A Landau-level droplet of seven spin-polarized fermions at L = 54 with Coulomb repulsion: bounds from smaller clusters

Seven spin-polarized fermions in the plane are restricted to one Landau level, with orbitals of angular momentum 0, 1, 2, … and total angular momentum L = 54, which leaves 2,738 states. A pair of relative angular momentum m (odd) has the energy V_m = (2m − 1)!!/(2m)!!, which is 1/r in the lowest level, scaled. Bound the least interaction energy E.

Bounds are rounded outwards (lower ones down, upper ones up), the certificate's constant down, and the first term of each S(x) up. Gaps come from the printed numbers.

The energy is Σ V_m n_m, where n_m ≥ 0 is the mean number of pairs with that m, so conditions on the n_m bound it from below. The m of the 21 pairs sum to 7/2 times the part of L that isn't in the centre of mass, so Σ m n_m ≤ 7·54/2 = 189, a mean m ≤ 9. The optimum, on the convex hull of V_m, is n₉ = 21, with V₉ ≈ 0.1855, so E ≥ 21·0.1855 → 3.89.

The guiding-centre structure factor at wave number √x is a mean square. Averaged over directions, that says S(x) = 3.5 exp(x/2) + Σ n_m L_m(x) ≥ 0, with Laguerre's L_m. With the first term rounded up, that optimum has S(0.4) ≈ 4.28 + 21·(−0.4919) ≈ −6.0. Imposing it at 19 points up to x = 5 gives 4.47, at n₃ ≈ 1.69, n₅ ≈ 12.06, n₁₇ ≈ 7.11 and n₁₉ ≈ 0.142 (rounded afterwards). The rounded certificate is V_m ≥ 0.345 − 0.0116 m + 0.132 L_m(0.4) + 0.0024 L_m(1) for m = 1, 3, …, 53, so E ≥ 21·0.345 − 0.0116·189 − 0.132·4.28 − 0.0024·5.78 ≥ 4.47.

Clusters give another bound. Let e_k(M) be the least energy of k particles with angular momentum M. Any k of the seven have the same energy per pair as the whole, and a mean internal M ≤ 54(k − 1)/6, so the lower convex hull of e_k over all M ≤ 54 bounds that energy. Only M near the mean are listed, but the hull also takes in the others, bounded by diagonalization or by the hull for k − 1.
k = 3, mean M ≤ 18: for M = 13 to 23, e₃ ≥ 0.6986, 0.6823, 0.6234, 0.6234, 0.6117, 0.5682, 0.5682, 0.5597, 0.5255, 0.5255, 0.5188. The hull rests on M = 18, so E ≥ (21/3)·0.5682 ≥ 3.97.
k = 4, mean M ≤ 27: for M = 22 to 32, e₄ ≥ 1.3289, 1.3289, 1.305, 1.2838, 1.219, 1.219, 1.2018, 1.1857, 1.1322, 1.1322, 1.1183. The hull rests on M = 26 and 30, so E ≥ (21/6)·[(3/4)·1.219 + (1/4)·1.1322] ≥ 4.19.

From above, the best single configuration, in the orbitals 0, 6, 7, 8, 10, 11, 12, has n₁, n₃, …, n₁₅ ≈ 2.48, 3.71, 3.45, 2.08, 1.34, 1.34, 1.66, 1.48 and, from all its unrounded n_m, E ≤ 5.08. Diagonalization gives 0.98, 4.54, 3.80, 2.45, 1.63, 1.30, 1.23, 1.30 and E ≤ 4.74.
bound | largest matrix | E ≥ | gap/4.74 | time
pairs | 1 | 3.89 | 18% | –
pairs and S(x) | 1 | 4.47 | 5.7% | 30 ms
k = 3 | 44 | 3.97 | 16% | 20 ms
k = 4 | 378 | 4.19 | 12% | 0.2 s

For L = 51 to 56, the best of these methods, rerun at each L, put E in [4.61, 4.81], [4.56, 4.81], [4.52, 4.78], [4.47, 4.74], [4.43, 4.70], [4.39, 4.60].